Lowest energy at 3 flux quanta per cell in an oblique lattice with plane group p2

A spinless charge in the infinite plane has H = (−i∇ − A)² + V, with

V = −0.2 C₁ − 0.3 C₂
C₁ = cos x
C₂ = cos y

The coordinates are the phases bᵢ·r of the cell's reciprocal basis, so ∇² = ∂x² + 0.5∂x∂y + 1.25∂y², with energies in units of ħ²b₁²/2m. Reciprocal vectors G = (h, j) have integer entries, and |G|² = h² + 0.5hj + 1.25j². Lengths are in units of 1/b₁. The field B = curl A is uniform, and B times the cell's area is 2π × 3. Bound the bottom E₀ of the spectrum.

Bounds are rounded outwards (lower ones down, upper ones up) unless marked ≈, and the factors exp(−X/2) and √(1 − exp(−X)) below are rounded up. Percentages come from the printed numbers.

The cell's area is 4π²/√1.1875, so B ≈ 0.5203052, and without V the Landau levels are (2n + 1)B. Term by term, V ≥ v = −(0.2×1 + 0.3×1) = −0.5. Hence E₀ ≥ B + v ≥ 0.020. By the diamagnetic inequality, E₀ is also at least its value with no field, which plane waves put above −0.055. To mix the two, let K = (−i∇ − A)² ≥ B and write H = 0.8K + (0.2K + V). The bracket is at least the bottom of −0.2∇² + V, which plane waves put above −0.204. So E₀ ≥ 0.8B − 0.204 ≥ 0.212, better than either.

Let P project on the lowest Landau level. It turns a wave exp(iG·r) into exp(−X/2) times a unitary, with X = |G|²/2B. These are the waves of V and V²:

wave | G² | sum of coefficients' sizes ≤ | X | exp(−X/2) ≤
C₁ | 1 | 1 | 0.961 | 0.619
C₂ | 1.25 | 1 | 1.201 | 0.549
C₃ = cos(x − y) | 1.75 | 1 | 1.68 | 0.432
C₄ = cos(x + y) | 2.75 | 1 | 2.643 | 0.267
C₅ = cos 2x | 4 | 1 | 3.84 | 0.147
C₆ = cos 2y | 5 | 1 | 4.80 | 0.091

So ‖PVP‖ ≤ 0.2×0.619 + 0.3×0.549 = 0.2885. Each wave leaks out of the level with amplitude √(1 − exp(−X)), so the squared coupling to higher levels is at most (0.2×0.786 + 0.3×0.837)² ≤ 0.167. It's also at most ‖PV²P‖, and
V² = 0.065 + 0.06 C₃ + 0.06 C₄ + 0.02 C₅ + 0.045 C₆
makes that at most 0.065 + 0.06×0.432 + 0.06×0.267 + 0.02×0.147 + 0.045×0.091 ≤ 0.114. The two blocks of H are at least B − 0.2885 ≥ 0.2318 and 3B + v ≥ 1.0609. The 2×2 matrix with that diagonal and squared coupling 0.114 gives E₀ ≥ 0.111, which is no improvement. From above, the level's Gaussian state damps each wave by exp(−X). Centred at (0, 0)π, where C₁ ≈ 1.00 and C₂ ≈ 1.00, it gives E₀ ≤ 0.354.

The unitaries for (1, 0) and (0, 1) commute up to exp(±2πi × 1/3), so they reduce to 3×3 clock and shift matrices, times phases exp(iθ₁) and exp(iθ₂). Now let P keep N levels. At each θ, Ritz's method gives an upper bound. Any E < (2N + 1)B + v is a lower one if no eigenvalue falls below it on subtracting [PV²P − (PVP)²]/[(2N + 1)B + v − E] (Schur). The best state's energy is stationary in θ, so a grid of half-spacing δ misses it by at most ½Σ|V(G)|(|h| + |j|)²δ² ≈ 0.250δ², an allowance that the lower bounds include.

N | (2N + 1)B + v | E₀ ≥ | E₀ ≤ | width/(B − E₀) | allowance for θ | time
1 | 1.06 | 0.272 | 0.321 | 22% | 0.00085 | 0.1 s
2 | 2.10 | 0.294 | 0.311 | 7.7% | 9.4×10⁻⁵ | 0.2 s
4 | 4.18 | 0.29859 | 0.29946 | 0.39% | 1.0×10⁻⁵ | 0.2 s
8 | 8.35 | 0.298721 | 0.298736 | 0.0068% | 1.0×10⁻⁵ | 0.3 s
20 | 20.83 | 0.298721 | 0.298733 | 0.0054% | 1.0×10⁻⁵ | 0.96 s

So 0.298721 ≤ E₀ ≤ 0.298733, and the lattice lowers the energy by between 0.221572 and 0.221585. The lowest level's upper bound alone finds 90% of the proved 0.221572. At other fields:

flux quanta | B | E₀ | B − E₀
0 | 0 | [−0.055, −0.054] | [0.054, 0.055]
2 | 0.3469 | [0.164, 0.165] | [0.181, 0.183]
3 | 0.5203052 | [0.298721, 0.298733] | [0.221572, 0.221585]
6 | 1.0406 | [0.734, 0.735] | [0.305, 0.307]